A biaxial molecular magnet of spin 7/2 in a tilted field: bounds from sums of squares

A giant spin has the anisotropy D S_z² + E′(S_x² − S_y²), with D = −1 and E′ = 0.1, so that z is its easy axis and x its hard one. The Zeeman field is (2, 0, 4). On the 8 states of S = 7/2, with [S_x, S_y] = iS_z,
H = 0.1 S_x² − 0.1 S_y² − S_z² − 2 S_x − 4 S_z.
Bound the lowest eigenvalue E.

Bounds are rounded outwards (lower ones down, upper ones up). Gaps and percentages come from the printed numbers, unless stated otherwise.

A coherent state along the unit vector n has ⟨S_x²⟩ = 10.5 n_x² + 1.75, so ⟨H⟩ = 1.05 n_x² − 1.05 n_y² − 10.5 n_z² − 7 n_x − 14 n_z − 1.75. At n = (0.187, 0, √0.965031), E ≤ −26.90814. At the unrounded minimum the curvatures of ⟨H⟩/S are 9.47215 and 10.4404, so harmonic fluctuations would lower its −26.908150 by (√10.4404 − √9.47215)²/4, to −26.914039 (uncertified). With m the projection on the unrounded best n, the states m = 5/2 and 3/2 lie 9.96 and 18.0 above m = 7/2, and |⟨7/2|H|3/2⟩| ≈ 0.370. Mixing m ≥ 3/2 gives E ≤ −26.915750 and m ≥ −1/2 gives E ≤ −26.915794.

Berezin–Lieb. H is an integral over coherent-state projectors, which resolve the identity, of a function found by S_x → 4.5 n_x and S_x² → 4.5·5 n_x² − 2.25. So E is at least that function's minimum on the sphere. The function is 2.25 n_x² − 2.25 n_y² − 22.5 n_z² − 9 n_x − 18 n_z + 2.25. Adding 31.59 (n² − 1) and completing squares, E ≥ 2.25 − 31.59 − 4.5²/33.84 − 9²/9.09 ≥ −38.84930.

Real squares. Adding 1.51 times the Casimir S_x² + S_y² + S_z² = 15.75 gives H + 23.7825 = 1.61 S_x² + 1.41 S_y² + 0.51 S_z² − 2 S_x − 4 S_z. Completing each square, E ≥ −23.7825 − 1²/1.61 − 2²/0.51 ≥ −32.24676. Equality would need the sharp values S_x ≈ 0.621, S_y = 0 and S_z ≈ 3.92, against ΔS_x ΔS_y ≥ |⟨S_z⟩|/2 ≈ 1.96.

Complex squares are positive too, and bring in the commutators:
A = 1.4821 S_x + 1.3721 iS_y − 0.9664, A†A = 2.19662041 S_x² + 1.88265841 S_y² − 2.86460288 S_x − 2.03358941 S_z + 0.93392896,
B = 0.3821 S_z − 0.0672 iS_y − 1.31395, B†B = 0.00451584 S_y² + 0.14600041 S_z² − 0.02567712 S_x − 1.00412059 S_z + 1.7264646025.
With 1.3821 times the Casimir,
H + 21.768075 = 1.4821 S_x² + 1.2821 S_y² + 0.3821 S_z² − 2 S_x − 4 S_z = A†A/1.4821 + B†B/0.3821 + r S_y² − 0.9664²/1.4821 − 1.31395²/0.3821,
where r = 1.2821 − 1.3721²/1.4821 − 0.0672²/0.3821 ≈ 1.7×10⁻⁵ > 0. So E ≥ −21.768075 − 0.9664²/1.4821 − 1.31395²/0.3821 ≥ −26.91658.

Diagonalization gives E ≤ −26.915795, which is about 0.00765 below the best coherent state's −26.908150. Gaps are shares of that 0.00765. The ground state's unrounded moments give ⟨A†A/1.4821⟩ ≈ 7.8×10⁻⁵, ⟨B†B/0.3821⟩ ≈ 0.00067 and ⟨r S_y²⟩ ≈ 3.2×10⁻⁵. The harmonic estimate is too high by 23%. The best sums of squares of polynomials of degree d in the spin give these bounds, beside the (uncertified) moments of their dual solutions. Each row has its own certificate, which isn't printed, so d = 1 can beat the rounded squares above.
d | operators | E ≥ | gap | ⟨S_x²⟩ | ⟨S_y²⟩ | ⟨S_z²⟩ | ⟨S_x⟩ | ⟨S_z⟩ | time
1 | 4 | −26.916540 | 9.7% | 2.02 | 1.86 | 11.88 | 0.65 | 3.44 | 20 ms
2 | 9 | −26.915796 | 0.013% | 2.03 | 1.85 | 11.88 | 0.65 | 3.44 | 60 ms
exact | – | −26.915796 | – | 2.03 | 1.85 | 11.88 | 0.65 | 3.44 | –

For other spins, with the linear terms multiplied by S/3.5, the energy, that scale and each method's gap are below. The row S = 7/2 uses the figures above, and the others unrounded ones.
S | E ≤ | scale | Berezin–Lieb | real squares | d = 1 | d = 2
7/2 | −26.91579 | 0.00765 | 155994% | 69686% | 9.7% | 0.013%
7 | −107.51951 | 0.0156 | 146800% | 69242% | 5.2% | ≤0.01%
14 | −429.80807 | 0.0314 | 142409% | 69103% | 2.6% | ≤0.01%